The spin of four strongly repelling electrons on an eight-dot piece of the triangular lattice

The dots, with one orbital each, lie on a triangular grid:

 1   2   3   4   5
   6   7   8

The 12 nearest-neighbour bonds are 1–2–3–4–5, 6–7–8, 1–6, 2–6, 2–7, 3–7, 3–8 and 4–8. The Hamiltonian is H = −t Σ hᵢⱼ + U Σ nᵢ↑nᵢ↓, where hᵢⱼ = Σσ (c†ᵢσ cⱼσ + h.c.) hops along a bond. Here t = −1, so energies are in units of |t|.

This finite Hubbard model holds four electrons, and E(S) is its lowest energy with total spin S. Which spin does the ground state have at large U, and from which U on can that be proved?

Each U that suffices for the proof is rounded up, as are bounds marked ≤. Ratios come from the printed numbers.

The one-electron levels are −1.9591, −1.7584, −1.2238, −0.5025, −0.3802, 0.5948, 1.8567 and 3.3726. The fully polarized state fills the lowest four, for an energy of −5.4438 at any U. Let T be the hopping, P project on states with no doubly occupied dot, and Q = 1 − P. At U = ∞ only PTP is left.

S | multiplets in P | in Q | lowest of T | lowest of PTP
0 | 140 | 196 | −7.4350 | −5.3981
1 | 210 | 168 | −6.9004 | −5.4694
2 | 70 | 0 | −5.4438 | −5.4438

The triplet wins at U = ∞, and since that state feels no repulsion, its energy E* ≈ −5.4694 is an upper bound at every U. For another spin, let γ be the height of PTP above E*, and κ the depth of T below E*, so that Q(H − E*)Q ≥ U − κ. With B = QTP, the Schur complement shows that this spin lies above E* once U > κ + ‖B(PTP − E*)⁻¹B†‖, and more crudely once U > κ + ‖B‖²/γ. For S = 0 the crude value is about 1.9656 + 22.67/0.0713. Keeping all of QHQ gives the exact U at which the spin passes E*. Each value is rounded up and verified (0.1 s in all), and covers every larger U. S = 2 has no states in Q, and stays above E*.

S | κ | γ | ‖B‖² | U that suffices: crude | with the resolvent | with all of QHQ
0 | 1.9656 | 0.0713 | 22.67 | 320 | 51.3 | 46.6

So the ground state is a triplet for every U ≥ 46.6. The crude test asks for 6.9 times that, and the resolvent for 1.10 times. The triplet's own energy is lower at finite U, and an upper bound found at one U holds for all smaller U. Using it in place of E* extends the proof a step at a time.

from U | E(1) ≤ | first other spin to reach it | proved down to U
46.6 | −5.5327 | 0 | 24.9
24.9 | −5.5861 | 0 | 17.9
17.9 | −5.6296 | 0 | 14.5
14.5 | −5.6647 | 0 | 12.6
12.6 | −5.6918 | 0 | 11.5
11.5 | −5.7112 | 0 | 10.7
10.7 | −5.7275 | 0 | 10.2
10.2 | −5.7388 | 0 | 9.81

Together these prove S = 1 for all U ≥ 9.81, where we stop. Uncertified values of E(S) − E*, for the spins that depend on U, are:

U | S = 0 | S = 1
1 | −1.451 | −1.092
2 | −1.096 | −0.854
5 | −0.559 | −0.488
10 | −0.263 | −0.274
20 | −0.096 | −0.144
50 | 0.005 | −0.059
100 | 0.038 | −0.030

Other electron numbers N < 8 go the same way. Near ties at U = ∞ are left undecided.

N | E* | other S | κ | γ | ‖B‖² | U with the resolvent | with all of QHQ
2 | −3.7175 (S = 1) | 0 | 0.2007 | 0.2899 | 14.06 | 5.48 | 1.57
3 | −4.9413 (S = 3/2) | 1/2 | 0.7353 | 0.0464 | 15.33 | 35.4 | 31.5
5 | −5.8240 (S = 5/2) | 1/2 | 2.8348 | 0.1281 | 23.65 | 31.1 | 26
5 | the same | 3/2 | 1.5789 | 0.0590 | 15.71 | 29.6 | 25.7
6 | −5.229 (S = 2 or 3, within 0.01) | – | – | – | – | – | –
7 | −3.373 (S = 5/2 or 7/2, within 0.01) | – | – | – | – | – | –